Low levels of a shifted logarithmic potential, bounded by tangent power laws

In the continuum in three dimensions, H = −∇² + V(r) (ħ = 1, mass ½), with V(r) = 2 ln(1 + r). A level (n,ℓ) has n radial nodes and angular momentum ℓ. Bound (0,0), (0,1), (0,2), (1,1), (0,3), (1,2), (0,4), (1,3) and (3,0), with errors relative to each level's kinetic energy.

Bounds are rounded outwards (lower ones down, upper ones up). Errors and gaps come from the printed numbers.

Here V′ = 2/(1 + r) is positive, and V″ = −2/(1 + r)². If V is a convex function of h(r), each tangent c + a h lies below V and bounds every level from below, by min–max. Concavity gives upper bounds. Any contact radius t is valid. The tables round the best t, and give the tangent's a and c, the level in the potential a h, and the bound that results. Errors are measured from the middle of the node count's intervals, in the last table.

For h = −1/r, rV″ + 2V′ = 2(2 + r)/(1 + r)² is positive, so V is convex in h. Then a = 2t²/(1 + t) and c = 2 ln(1 + t) + 2t/(1 + t). The Coulomb levels give E ≥ c − 0.25a²/N², with N = n + ℓ + 1. This is best where t³V′ = 2t³/(1 + t) equals 2N².
level | N | t | a | c | level of a h | lower | error
(0,0) | 1 | 1.32 | 1.5021 | 2.8211 | −0.5641 | 2.257 | 50%
(0,1) | 2 | 2.4 | 3.3882 | 3.8593 | −0.7175 | 3.141 | 25%
(0,2) | 3 | 3.4 | 5.25455 | 4.5087 | −0.7670 | 3.741 | 16%
(1,1) | 3 | 3.4 | 5.25455 | 4.5087 | −0.7670 | 3.741 | 48%
(0,3) | 4 | 4.4 | 7.170 | 5.0024 | −0.8033 | 4.199 | 12%
(1,2) | 4 | 4.4 | 7.170 | 5.0024 | −0.8033 | 4.199 | 35%
(0,4) | 5 | 5.4 | 9.1125 | 5.4001 | −0.8304 | 4.569 | 9.4%
(1,3) | 5 | 5.4 | 9.1125 | 5.4001 | −0.8304 | 4.569 | 28%
(3,0) | 4 | 4.4 | 7.170 | 5.0024 | −0.8033 | 4.199 | 81%

For h = r², rV″ − V′ = −2(1 + 2r)/(1 + r)² is negative, so V is concave in h. Then a = 1/(t(1 + t)) and c = 2 ln(1 + t) − t/(1 + t). The oscillator gives E ≤ c + M√a, with M = 4n + 2ℓ + 3. This is best where t³V′ = 2t³/(1 + t) equals 0.5M².
level | M | t | a | c | level of a h | upper | error
(0,0) | 3 | 1.86 | 0.187984 | 1.451294 | 1.300714 | 2.753 | 32%
(0,1) | 5 | 2.9 | 0.0884173 | 1.9784 | 1.4868 | 3.466 | 21%
(0,2) | 7 | 3.9 | 0.052329 | 2.3826 | 1.6013 | 3.984 | 15%
(1,1) | 9 | 4.9 | 0.034590 | 2.7194 | 1.6739 | 4.394 | 35%
(0,3) | 9 | 4.9 | 0.034590 | 2.7194 | 1.6739 | 4.394 | 12%
(1,2) | 11 | 5.9 | 0.024564 | 3.0080 | 1.7240 | 4.732 | 29%
(0,4) | 11 | 5.9 | 0.024564 | 3.0080 | 1.7240 | 4.732 | 9.9%
(1,3) | 13 | 7 | 0.017857 | 3.2839 | 1.7372 | 5.022 | 25%
(3,0) | 15 | 8 | 0.013889 | 3.5056 | 1.7678 | 5.274 | 46%

For h = ln r, rV″ + V′ = 2/(1 + r)² is positive, so V is convex in h. Then a = 2t/(1 + t) and c = 2 ln(1 + t) − 2t ln(t)/(1 + t). By scaling, E ≥ c + a[ε − ½ ln a], where ε is a node-count bound for −∇² + ln r.
level | ε | t | a | c | level of a h | lower | error
(0,0) | 1.0443 | 1.56 | 1.2188 | 1.3381 | 1.1522 | 2.490 | 11%
(0,1) | 1.6411 | 2.6 | 1.4444 | 1.1817 | 2.1049 | 3.286 | 4.6%
(0,2) | 2.0133 | 3.6 | 1.5652 | 1.0472 | 2.8006 | 3.847 | 2.5%
(1,1) | 2.1509 | 4.1 | 1.6078 | 0.9898 | 3.0765 | 4.066 | 6.8%
(0,3) | 2.2841 | 4.6 | 1.6429 | 0.9384 | 3.3447 | 4.283 | 1.5%
(1,2) | 2.3874 | 5.1 | 1.6721 | 0.8923 | 3.5622 | 4.454 | 4.4%
(0,4) | 2.4971 | 5.7 | 1.70149 | 0.84282 | 3.79662 | 4.6394 | 1.0%
(1,3) | 2.5797 | 6.1 | 1.7183 | 0.8130 | 3.9676 | 4.780 | 3.1%
(3,0) | 2.5957 | 6.2 | 1.72222 | 0.8059 | 4.0023 | 4.808 | 9.0%

For h = r, V″ = −2/(1 + r)² is negative, so V is concave in h. Then a = 2/(1 + t) and c = 2 ln(1 + t) − 2t/(1 + t). By scaling, E ≤ c + ε a^(2/3), where ε is a node-count bound for −∇² + r.
level | ε | t | a | c | level of a h | upper | error
(0,0) | 2.3382 | 1.73 | 0.73260 | 0.7412 | 1.9002 | 2.642 | 14%
(0,1) | 3.3613 | 2.8 | 0.526316 | 1.1963 | 2.1911 | 3.388 | 9.7%
(0,2) | 4.2482 | 3.8 | 0.41667 | 1.5539 | 2.3699 | 3.924 | 7.4%
(1,1) | 4.8845 | 4.6 | 0.357143 | 1.8027 | 2.4588 | 4.262 | 18%
(0,3) | 5.051 | 4.8 | 0.34483 | 1.8605 | 2.4838 | 4.345 | 6.0%
(1,2) | 5.6298 | 5.6 | 0.30303 | 2.0772 | 2.5399 | 4.618 | 15%
(0,4) | 5.7945 | 5.8 | 0.29412 | 2.1280 | 2.5627 | 4.691 | 5.0%
(1,3) | 6.3322 | 6.6 | 0.26316 | 2.3195 | 2.6004 | 4.920 | 13%
(3,0) | 6.7868 | 7.3 | 0.24096 | 2.4735 | 2.6280 | 5.102 | 26%

A validated node count gives the true levels. They are shown with the gap between the best bounds above, the uncertified kinetic energy and mean radius, and the local power 1 + rV″/V′ there:
level | E between | envelope gap | ⟨T⟩ | ⟨r⟩ | power
(0,0) | 2.5574 and 2.5575 | 25% | 0.606 | 1.77 | 0.36
(0,1) | 3.3187 and 3.3188 | 14% | 0.717 | 2.81 | 0.26
(0,2) | 3.8666 and 3.8667 | 9.9% | 0.779 | 3.83 | 0.21
(1,1) | 4.1195 and 4.1196 | 25% | 0.792 | 4.66 | 0.18
(0,3) | 4.2955 and 4.2956 | 7.6% | 0.819 | 4.84 | 0.17
(1,2) | 4.4901 and 4.4902 | 20% | 0.827 | 5.66 | 0.15
(0,4) | 4.64826 and 4.64827 | 6.1% | 0.847 | 5.85 | 0.15
(1,3) | 4.8062 and 4.8063 | 16% | 0.851 | 6.66 | 0.13
(3,0) | 4.8836 and 4.8837 | 35% | 0.843 | 7.33 | 0.12

Of the eight steps between these levels in order of energy, the envelopes prove (0,0) < (0,1), (0,1) < (0,2), (0,2) < (1,1), (1,1) < (0,3), (0,3) < (1,2), (1,2) < (0,4) and (0,4) < (1,3). Convexity in −1/r itself (Baumgartner–Grosse–Martin) puts (1,1) above (0,2), (1,2) above (0,3) and (1,3) above (0,4), in fact by 0.25, 0.19 and 0.16. Concavity in r² puts (1,1) below (0,3) and (1,2) below (0,4), in fact by 0.18 and 0.16.